Classical Heisenberg spins on the square lattice, with J₁, J₂, J₃, J₄ and J₅

The infinite square lattice consists of the integer points (x, y), with metric R² = x² + y². Each site has a classical unit vector S in three dimensions, and H = Σ J Sᵢ·Sⱼ, counting each pair once, with couplings labelled by symmetry class.

class | R² | example | pairs per site
1 | 1 | (0,0) to (1,0) | 2
2 | 2 | (0,0) to (1,1) | 2
3 | 4 | (0,0) to (2,0) | 2
4 | 5 | (0,0) to (2,1) | 4
5 | 8 | (0,0) to (2,2) | 2

Bound the ground-state energy per site, E₀, for (J₁, J₂, J₃, J₄, J₅) = (10, 3, −3, −2, 2), (10, 6, −2, 4, 7), (−4, 1, 1, 1, 1) and (−5, −2, 2, 1, −1).

Decimal bounds are rounded outwards (lower ones down, upper ones up). Gaps come from the printed bounds.

The Luttinger–Tisza method relaxes |S| = 1 on every site to ⟨|S|²⟩ = 1 on average. The energy is then a quadratic form in Fourier modes, so E₀ ≥ min λ(k), where λ is Λ = ½ Σ J e^(ik·r), summed over the separations r. Here k·r = ux + vy.
Λ = J₁(cos u + cos v) + 2J₂ cos u cos v + J₃(cos 2u + cos 2v) + 2J₄(cos 2u cos v + cos u cos 2v) + 2J₅ cos 2u cos 2v

Symmetric points of the zone give:
k₁ = (0°, 0°): 2J₁ + 2J₂ + 2J₃ + 4J₄ + 2J₅
k₂ = (180°, 0°): 2J₃ + 2J₅ − 2J₂
k₃ = (180°, 180°): 2J₂ + 2J₃ + 2J₅ − 2J₁ − 4J₄

For (10, 3, −3, −2, 2), in terms of each class's mean C = ⟨Sᵢ·Sⱼ⟩, the energy per site is E = 20C₁ + 6C₂ − 6C₃ − 8C₄ + 4C₅ ≥ −44. A squared sum of the spins a, b, c, … of a cluster is never negative, and averaging it over the cluster's symmetry images constrains these means. Brackets give the classes of its pairs. Elaborate squares can do better than simple ones, but are listed only where they match the best bound from λ.
On the 4-site cluster a (−1,−1), b (0,0), c (1,0), d (0,1) [bc, bd in class 1; ab, cd in 2; ac, ad in 4], ⟨|b + c + d − a|²⟩ = 4 + 4C₁ − 4C₄, so L₁ = 1 + C₁ − C₄ ≥ 0.
On the square a (0,0), b (1,0), c (0,1), d (1,1) [ab, ac, bd, cd in 1; ad, bc in 2], ⟨|a + b + c + d|²⟩ = 4 + 8C₁ + 4C₂, so L₂ = 1 + 2C₁ + C₂ ≥ 0.
On the square a (0,0), b (2,0), c (0,2), d (2,2) [ab, ac, bd, cd in 3; ad, bc in 5], ⟨|a − b − c + d|²⟩ = 4 − 8C₃ + 4C₅, so L₃ = 1 − 2C₃ + C₅ ≥ 0. So E + 18 = 8L₁ + 6L₂ + 3L₃ + (1 + C₅) ≥ 0.
In floating point, λ = 16, −8, −8 at the symmetric points. A numerical search suggests the line k = (2q, q). Along it, with t = cos q, λ = 64t⁶ − 32t⁵ − 136t⁴ + 44t³ + 94t² − 18, which is least at t = 0. The least found is −18, at k = (180°, 90°).
Coplanar spins at azimuth k·r on the site at r, with k = (180°, 90°), all at polar angle 90° (as whenever none is given), have C = (−1/2, 0, 0, 1/2, −1) and E = −18. So E₀ = −18. Relative to the size of the upper bound, the gaps were 144% (bonds) and 0 (squares). The lower bound used only ⟨|S|²⟩ = 1, so it holds for every mode. The uniform mode has eigenvalue 16, so at magnetization M, E ≥ −18 + 34M², and a field h ≥ 68, which adds −hM, saturates the spins.

For (10, 6, −2, 4, 7), E = 20C₁ + 12C₂ − 4C₃ + 16C₄ + 14C₅ ≥ −66.
On (0,0), (1,0), (2,2) [ab in 1; bc in 4; ac in 5], L₄ = ⟨|a + b + c|²⟩ = 3 + 2C₁ + 2C₄ + 2C₅ ≥ 0.
On a (1,0), b (2,0), c (0,1), d (1,1), e (0,2) [ab, ad, cd, ce in 1; ac, bd, de in 2; ae, bc in 4; be in 5], L₅ = ⟨|a + b + c + d + e|²⟩ = 5 + 8C₁ + 6C₂ + 4C₄ + 2C₅ ≥ 0.
On a (0,0), b (1,0), c (0,1), d (2,2) [ab, ac in 1; bc in 2; bd, cd in 4; ad in 5], L₆ = ⟨|a + b + c + 2d|²⟩ = 7 + 4C₁ + 2C₂ + 8C₄ + 4C₅ ≥ 0. So E + 23 = 2L₃ + (3/2)L₄ + (7/4)L₅ + (3/4)L₆ + (5/2)(1 + C₅) ≥ 0.
Here λ = 58, −2, −14 at the symmetric points. A numerical search suggests the line k = (q, 0). Along it, with t = cos q, λ = 40t² + 30t − 12, which is least at t = −3/8, where it is −141/8. The least found is −141/8, at k = (112°, 0°). A grid of N steps along each reciprocal period misses at most B(2π/N)²/8, where B sums bounds on Λ's second derivatives in those phases. With B = 252, the grids N = 8, 64, 8192 (refined only where needed, in interval arithmetic) have the least λ = −16.2426, −17.6226, −17.6250, and so prove E₀ ≥ −35.7, −17.93, −17.6251.
Coplanar spins with k = (112°, 0°) have C = (0.31270, −0.37461, 0.14033, −0.54697, −0.71934) and E ≤ −17.6249. So −17.6251 ≤ E₀ ≤ −17.6249. The gaps were 274% (bonds), 30% (squares) and 0.0011% (Luttinger–Tisza, all from the grid and rounding).

For (−4, 1, 1, 1, 1), E = −8C₁ + 2C₂ + 2C₃ + 4C₄ + 2C₅ ≥ −18.
On the sites of L₁, ⟨|a − b + c + d|²⟩ = 4 − 4C₁ + 4C₄, so L₇ = 1 − C₁ + C₄ ≥ 0.
On the sites of L₃, ⟨|a + b + c + d|²⟩ = 4 + 8C₃ + 4C₅, so L₈ = 1 + 2C₃ + C₅ ≥ 0.
On the sites of L₂, ⟨|a − b − c + d|²⟩ = 4 − 8C₁ + 4C₂, so L₉ = 1 − 2C₁ + C₂ ≥ 0. So E + 8 = 4L₇ + L₈ + 2L₉ + (1 + C₅) ≥ 0.
Here λ = 2, 2, 10 at the symmetric points. A numerical search suggests the line k = (−q, 180° + 2q). Along it, with t = cos q, λ = 32t⁶ + 16t⁵ − 48t⁴ − 20t³ + 30t² − 8, which is least at t = 0. The least found is −8, at k = (90°, 0°).
Coplanar spins with k = (90°, 0°) have C = (1/2, 0, 0, −1/2, −1) and E = −8. So E₀ = −8. The gaps were 125% (bonds) and 0 (squares).

For (−5, −2, 2, 1, −1), E = −10C₁ − 4C₂ + 4C₃ + 4C₄ − 2C₅ ≥ −24.
On (0,0), (1,0), (2,0) [ab, bc in 1; ac in 3], L₁₀ = ⟨|a − b + c|²⟩ = 3 − 4C₁ + 2C₃ ≥ 0.
On the square a (0,−1), b (−1,0), c (1,0), d (0,1) [ab, ac, bd, cd in 2; ad, bc in 3], ⟨|b + c − a − d|²⟩ = 4 − 8C₂ + 4C₃, so L₁₁ = 1 − 2C₂ + C₃ ≥ 0.
On a (1,0), b (2,0), c (0,1), d (0,2) [ab, cd in 1; ac in 2; ad, bc in 4; bd in 5], ⟨|a − b − c + d|²⟩ = 4 − 4C₁ − 2C₂ + 4C₄ − 2C₅, so L₁₂ = 2 − 2C₁ − C₂ + 2C₄ − C₅ ≥ 0. So E + 19/2 = (3/2)L₁₀ + L₁₁ + 2L₁₂ ≥ 0.
Here λ = −8, 6, 4 at the symmetric points. A numerical search suggests the line k = (q, q). Along it, with t = cos q, λ = −8t⁴ + 8t³ + 12t² − 14t − 6, which is least at t = 1/2. The least found is −19/2, at k = (60°, 60°).
Coplanar spins with k = (60°, 60°) have C = (1/2, 1/4, −1/2, −1/4, 1/4) and E = −19/2. So E₀ = −19/2. The gaps were 153% (bonds) and 0 (squares).